A sum of squares for eight Pauli strings on three qubits

Each site has a spin ½ with Pauli matrices X, Y, Z, and a string is a product of these. Enclose the lowest eigenvalue E₀ of
  (a) H = 3Z₁ + 3Z₃ + Z₁X₂ + 4Y₁X₂ − 2X₁Z₂ − Y₁Z₂ + 3Z₁Z₃ − 4Y₁Y₃
  (b) H = −Z₁ + 2Z₃ − Z₁X₂ + Y₁X₂ − 2X₁Z₂ − 2Y₁Z₂ − 2Z₁Z₃ − 2Y₁Y₃

Bounds are rounded outwards (lower ones down, upper ones up). Unless stated otherwise, percentages come from the rounded numbers as printed.

(a) Giving each term its own lowest eigenvalue, E₀ ≥ −21. The aim is to write the energy as a constant plus squares A†A, whose means cannot be negative. In A†A, two strings with real coefficients leave a cross term only if they commute, and a relative factor i reverses that. Take
  A₁ = 5 + 3Z₁ + 4Y₁X₂ − 2X₁Z₂ − Y₁Z₂ + 3Z₁Z₃
    A₁² = 64 + 30Z₁ + 40Y₁X₂ − 20X₁Z₂ − 10Y₁Z₂ + 30Z₁Z₃ + 18Z₃ + 16Z₁Y₂
  A₂ = 10 + 2Z₃ + 2Z₁X₂ − 8Y₁Y₃ − 3Z₁Y₂
    A₂² = 181 + 40Z₃ + 40Z₁X₂ − 160Y₁Y₃ − 60Z₁Y₂ + 8Z₁X₂Z₃ − 12Z₁Y₂Z₃
Let W = 4A₁² + A₂², and compare it with the energy term by term:
operator | coefficient in W | in 40H
Z₁ | 4·30 = 120 | 120
Z₃ | 4·18 + 40 = 112 | 120
Z₁X₂ | 40 | 40
Y₁X₂ | 4·40 = 160 | 160
X₁Z₂ | 4·(−20) = −80 | −80
Y₁Z₂ | 4·(−10) = −40 | −40
Z₁Z₃ | 4·30 = 120 | 120
Y₁Y₃ | −160 | −160
Z₁Y₂ | 4·16 − 60 = 4 | 0
Z₁X₂Z₃ | 8 | 0
Z₁Y₂Z₃ | −12 | 0
1 | 4·64 + 181 = 437 | 0
So 40H = W − 437 + 8Z₃ − 4Z₁Y₂ − 8Z₁X₂Z₃ + 12Z₁Y₂Z₃. As ⟨W⟩ ≥ 0 and no string's mean exceeds 1 in size, E₀ ≥ (−437 − 8 − 4 − 8 − 12)/40 = −11.725.

For an upper bound, take the state (unnormalized, with Z = 1 on ↑):
  2i|↑↑↑⟩ + (−1 − 6i)|↑↑↓⟩ + 2|↑↓↑⟩ + 7|↑↓↓⟩ − 4i|↓↑↑⟩ − 6i|↓↑↓⟩ + (4 − i)|↓↓↑⟩ + (−6 − i)|↓↓↓⟩ on sites 1, 2 and 3, with ⟨Z₁⟩ = −3/50, ⟨Z₃⟩ = −59/100, ⟨X₁Z₂⟩ = 31/50, ⟨Y₁X₂⟩ = −93/100, ⟨Y₁Z₂⟩ = 3/20, ⟨Y₁Y₃⟩ = 19/25, ⟨Z₁X₂⟩ = −17/100, ⟨Z₁Z₃⟩ = −19/100
This gives ⟨H⟩ = 3·(−3/50) + 3·(−59/100) − 17/100 + 4·(−93/100) − 2·(31/50) − 3/20 + 3·(−19/100) − 4·(19/25) = −10.84.

Hence −11.725 ≤ E₀ ≤ −10.84, a gap of 8.2% of the trial energy's depth below the spectrum's mean (at 0). Numerically (uncertified) E₀ ≈ −10.9124, so the lower bound has 92% of the slack. Of the unrounded lower bound's slack in the ground state, in shares rounded to add up, the squares in turn hold 38%, 27%, and the leftover terms 35%.

(b) Term by term, E₀ ≥ −13. Take
  A₁ = 5 + 2X₁Y₂ − 2Z₁Y₂ − 2Y₁Y₂ + 2X₁X₃ − X₂Z₃ + X₂Y₃ − 2Z₂Y₃
    A₁² = 47 + 20X₁Y₂ − 20Z₁Y₂ − 20Y₁Y₂ + 20X₁X₃ − 10X₂Z₃ + 10X₂Y₃ − 20Z₂Y₃ + 4Y₂X₃
  A₂ = 9Z₁ − 2Z₃ − 2X₂ − 2iX₁X₂ + 4iX₁Z₂ − 4iY₁Z₂ + 2iX₁Y₃
    A₂†A₂ = 129 − 36Z₁Z₃ − 36Z₁X₂ + 36Y₁X₂ − 72Y₁Z₂ − 72X₁Z₂ − 36Y₁Y₃ + 8X₂Z₃ − 8X₁X₃ − 16X₁Y₂ + 16Y₁Y₂ + 16Z₁Y₂ − 8X₂Y₃ + 16Z₂Y₃
  A₃ = 5Z₁ − 3Y₁Y₃ − 2iY₁X₃ + 9iX₁Y₃ − 9X₁X₃
    A₃†A₃ = 200 − 20X₁X₃ − 90Y₁Y₃ + 174Z₃ − 90Z₁ − 90Z₁Z₃
Let W = 4A₁² + 5A₂†A₂ + 2A₃†A₃:
operator | in W | in 180H
Z₁ | 2·(−90) = −180 | −180
Z₃ | 2·174 = 348 | 360
Z₁X₂ | 5·(−36) = −180 | −180
Y₁X₂ | 5·36 = 180 | 180
X₁Z₂ | 5·(−72) = −360 | −360
Y₁Z₂ | 5·(−72) = −360 | −360
Z₁Z₃ | 5·(−36) + 2·(−90) = −360 | −360
Y₁Y₃ | 5·(−36) + 2·(−90) = −360 | −360
X₁Y₂ | 4·20 + 5·(−16) = 0 | 0
Z₁Y₂ | 4·(−20) + 5·16 = 0 | 0
Y₁Y₂ | 4·(−20) + 5·16 = 0 | 0
X₁X₃ | 4·20 + 5·(−8) + 2·(−20) = 0 | 0
X₂Z₃ | 4·(−10) + 5·8 = 0 | 0
X₂Y₃ | 4·10 + 5·(−8) = 0 | 0
Z₂Y₃ | 4·(−20) + 5·16 = 0 | 0
Y₂X₃ | 4·4 = 16 | 0
1 | 4·47 + 5·129 + 2·200 = 1233 | 0
So 180H = W − 1233 + 12Z₃ − 16Y₂X₃. Thus E₀ ≥ (−1233 − 12 − 16)/180 = −1261/180 ≥ −7.0056.

For an upper bound, take the state:
  (2 − i)|↑↑↑⟩ + (−1 + 5i)|↑↑↓⟩ − 2|↑↓↑⟩ + (−3 + 3i)|↑↓↓⟩ + i|↓↑↑⟩ + (−5 + 3i)|↓↑↓⟩ + i|↓↓↑⟩ + 7|↓↓↓⟩ on sites 1, 2 and 3, with ⟨Z₁⟩ = −16/69, ⟨Z₃⟩ = −58/69, ⟨X₁Z₂⟩ = 40/69, ⟨Y₁X₂⟩ = −29/69, ⟨Y₁Z₂⟩ = 47/69, ⟨Y₁Y₃⟩ = 35/69, ⟨Z₁X₂⟩ = 16/23, ⟨Z₁Z₃⟩ = 1/3
This gives ⟨H⟩ = 16/69 + 2·(−58/69) − 16/23 − 29/69 − 2·(40/69) − 2·(47/69) − 2·(1/3) − 2·(35/69) = −467/69 ≤ −6.7681.

Hence −7.0056 ≤ E₀ ≤ −6.7681, a gap of 3.5% of the trial energy's depth below the spectrum's mean (at 0). Numerically E₀ ≈ −6.8328, so the lower bound has 73% of the slack. The squares hold 11%, 11%, 23%, and the leftover terms 55%.